Temple and Schur bounds for Mn₂Cu₂ as a butterfly

Sites 1, 2 are Mn²⁺ (s = 5/2); sites 3, 4 are Cu²⁺ (s = 1/2). H = Σ J Sᵢ·Sⱼ over 5 bonds (model values, cm⁻¹):
J = 10 on 1–3, 1–4, 2–3
J = 9 on 2–4
J = 4 on 1–2
Bound E(S), the lowest energy of total spin S, and find the ground state's spin.

Bounds are rounded outwards (lower ones down, upper ones up), and the squared elements w and the terms of Schur's sum are rounded up. Errors and differences come from the printed numbers.

With S(…) summing spins, H is H₀ = 4 S₁·S₂ + 10 S(1,2)·S(3,4) plus V = −S₂·S₄. If S(1,2) and S(3,4) have spins a and b, H₀ has Kambe's levels ε = −3 a(a+1) − 5 b(b+1) + 5 S(S+1) − 35. Also −S₂·S₄ ≥ −(5/2)×(1/2) = −1.25.

By Weyl, a sector's nth level is at least its nth ε − 1.25; ρ is this bound for n = 2. Its first Kambe state has ⟨H⟩ = η ≥ E, where each bond of V adds J × projection factors × the dot product of the groups it joins. V's squared elements w to other states follow from 6j symbols, and only nonzero ones are listed. Temple gives E ≥ η − Σw/(ρ − η) if η < ρ. The Schur complement gives E ≥ L if L < ρ and Σ w/(ε − 1.25 − L) ≤ η − L.

S = 1, 4 multiplets: (a, b) = (2, 1) at ε = −53, (1, 1) at −41, (0, 1) at −35, (1, 0) at −31.
  η = −53 − 1×(1/2)×(1/2)×(−3) = −52.25, and ρ = −42.25.
  To (1, 1) at −41: w < 0.66667
  To (1, 0) at −31: w < 1.3334
  Temple: E ≥ −52.25 − 2.00007/10 ≥ −52.451.
  Schur: L = −52.3821 works, as 0.66667/10.1321 + 1.3334/20.1321 ≤ 0.0658 + 0.06624 = 0.13204 ≤ 0.1321.

S = 0, 2 multiplets: (a, b) = (1, 1) at ε = −51, (0, 0) at −35.
  η = −51 − 1×(1/2)×(1/2)×(−2) = −50.5, and ρ = −36.25.
  To (0, 0) at −35: w = 35/16 = 2.1875
  Temple: E ≥ −50.5 − 2.1875/14.25 ≥ −50.654.
  Schur: L = −50.652 works, as 2.1875/14.402 ≤ 0.1519 ≤ 0.152.

S = 2, 4 multiplets: (a, b) = (3, 1) at ε = −51, (2, 1) at −33, (2, 0) at −23, (1, 1) at −21.
  η = −51 − 1×(1/2)×(1/2)×(−4) = −50, and ρ = −34.25.
  To (2, 1) at −33: w = 27/40 = 0.675
  To (2, 0) at −23: w = 81/80 = 1.0125
  Temple: E ≥ −50 − 1.6875/15.75 ≥ −50.108.
  Schur: L = −50.082 works, as 0.675/15.832 + 1.0125/25.832 ≤ 0.0427 + 0.0392 = 0.0819 ≤ 0.082.

Diagonalization certifies −52.3726 ≤ E(1) ≤ −52.3725. Errors from that upper end, relative to η − E ≈ −52.25 + 52.3725 = 0.1225, with Schur and Ritz keeping the lowest Kambe states exactly:
  Weyl: ≥ −54.25 (1533%)
  Temple: ≥ −52.451 (64%)
  1 state: ≥ −52.3821 (7.8%), ≤ −52.25 (100%)
  2 states: ≥ −52.3770 (3.7%), ≤ −52.307 (53%)
  3 states: ≥ −52.3766 (3.3%), ≤ −52.308 (53%)

For other spins Weyl gives E(3) ≥ −46.25 from (4, 1), E(4) ≥ −36.25 from (5, 1), E(5) ≥ 13.75 from (5, 1), and no less for the rest. So S = 1 is lowest, by between −50.652 + 52.3725 = 1.7205 and −50.5 + 52.3726 = 1.8726 cm⁻¹.